Rotational levels of ³⁵Cl¹⁶O⁺ up to J = 80

For the ³Σ⁻ state of ³⁵Cl¹⁶O⁺, with electron spin ignored, let ρ = r/(1.481 Å) > 0 be the scaled bond length and z = 1 − 1/ρ. At rotational quantum number J, in cm⁻¹,

H_J = 0.7003(−d²/dρ² + J(J + 1)/ρ²) + V, V = 425100z² − 435000z³ − 213000z⁴ − 716000z⁵ + 7800000z⁶.

The constant B = 0.7003 belongs to the reduced mass 10.975 u. V was fitted to B3LYP/def2-TZVPP energies from 1.30 to 1.79 Å (rms error 4 cm⁻¹ about its unrounded minimum) and made to keep a single well outside that range; the rounded numbers define H_J.

Bound the lowest eigenvalue E(J) for J ≤ 80, and the rotational constant B₀ = 0.7003⟨1/ρ²⟩ of the J = 0 state. All claims are about this model, not about experiment.

Bounds, including the coefficients of linear ones, the range of B₀'s percentage change and any figure marked "at least", are rounded outwards (lower ones down, upper ones up). Gaps and percentages come from the printed numbers.

By Sturm's theorem V ≥ 319300(z − 0.0003)² − 0.2 for all z < 1. The right side is Kratzer's potential, 319300/ρ² − 638408.4/ρ + 319108.2. Its 1/ρ² term joins the centrifugal one, leaving a Coulomb problem at any J. With g = 319300/0.7003 = 455947.451 and n = ½ + √(g + (J + ½)²),

E(J) ≥ 319300·0.9997²·(1 − g/n²) − 0.2.

At J = 0, n = 675.738996 and E ≥ 472; at J = 80, n = 680.520368 and E ≥ 4933. The curve 318000z², also under V and with its own g = 454091.104, gives a lower bound β on the next level when n is raised by 1.

Trial functions ρ^p exp(−bρ) have rational moments. For J = 0 take p = 778.8 and b = 777, so that (1557.6 − k)⟨zᵏ⁺¹⟩ = (3.6 − 2k)⟨zᵏ⟩ + k⟨zᵏ⁻¹⟩ and ⟨z⟩ = 0.00231, ⟨z²⟩ = 0.000644801, ⟨z³⟩ = 2.806×10⁻⁶, ⟨z⁴⟩ = 1.24×10⁻⁶, ⟨z⁵⟩ = 3.71×10⁻⁹ and ⟨z⁶⟩ = 3.98×10⁻⁹. The kinetic energy is 0.7003·777²/1556.6 = 271.612 and ⟨V⟩ = 274.105 − 1.220 − 0.264 − 0.003 + 0.031. The sum ε, rounded up below, is an upper bound, and with the variance σ² Temple's lower bound is ε − σ²/(β − ε).

J | Kratzer's bound | p | b | ε | σ² | β | Temple's bound
0 | 472 | 778.8 | 777 | 544.27 | 307 | 1411 | 543.90
20 | 765 | 777.3 | 775 | 837.04 | 310 | 1703 | 836.67
40 | 1613 | 775.9 | 772 | 1685.16 | 309 | 2547 | 1684.80
60 | 3007 | 773.45 | 767 | 3081.88 | 307 | 3936 | 3081.51
80 | 4933 | 770.05 | 760 | 5015.97 | 306 | 5855 | 5015.60

At J = 80 the gap between the bounds, relative to the rotational energy 4472, is 1.9% with Kratzer's curve (200 ms) and 0.0083% with Temple's (50 ms, given β). Mixing in the powers ρ^(p−2) to ρ^(p+2) gives [5015.86791, 5015.86809], or 4.0×10⁻⁶% (3 ms, given β, p and b), and with ρ^(p−4) to ρ^(p+4) the gap is 2.2×10⁻⁷% (5 ms). Those nine functions give 544.16642 ≤ E(0) ≤ 544.16643, 836.93923 ≤ E(20) ≤ 836.93924, 1685.06406 ≤ E(40) ≤ 1685.06407, 3081.77645 ≤ E(60) ≤ 3081.77646 and 5015.86806 ≤ E(80) ≤ 5015.86807.

H_J is linear in λ = J(J + 1), so E is a minimum of linear functions and concave in λ. It lies above the chord from λ = 0 to 6480, and below the line given by the J = 0 trial function, whose ⟨1/ρ²⟩ is 1554²/(1557.6·1556.6). For all 81 values of J at once,

544.16 + 0.690077λ ≤ E(J) ≤ 544.27 + 0.697515λ.

At J = 40 (λ = 1640) this reads 1675.88628 ≤ E ≤ 1688.1946. The chord loses 9.2 there, against 72 for Kratzer's curve.

B₀ is the slope at λ = 0, so it lies between the slopes of the chords on either side. The operator is just as well defined for the unphysical λ = ±¼. Thirteen functions give E ≥ 543.992031582 at λ = −¼, E ≤ 544.166422421 at 0 and E ≥ 544.340813114 at ¼, so 0.69756277 ≤ B₀ ≤ 0.69756336. Zero-point motion thus changes the rotational constant of ³⁵Cl¹⁶O⁺ by −0.3909% to −0.3907%. Dunham's first-order estimate, with ω = 2√(0.7003·425100) and a₁ = −435000/425100 − 2, is B + 3B²(1 + a₁)/ω = 0.69757209, too high by at least 8.7×10⁻⁶.

Concavity also makes the rigid rotor E(0) + B₀λ an upper bound. Its certified excess, beside the usual centrifugal estimate (0.7003²/425100)λ², is:

J | excess | estimate
20 | [0.20354, 0.20382] | 0.2035053
40 | [3.10529, 3.10629] | 3.10288
60 | [15.4696, 15.4719] | 15.4539
80 | [48.5050, 48.5090] | 48.4426

At J = 80 the estimate is too low by at least 0.062.

Gaps and ratios use the printed bounds unless stated. Intermediate decimals and uncertified values are each rounded from full precision.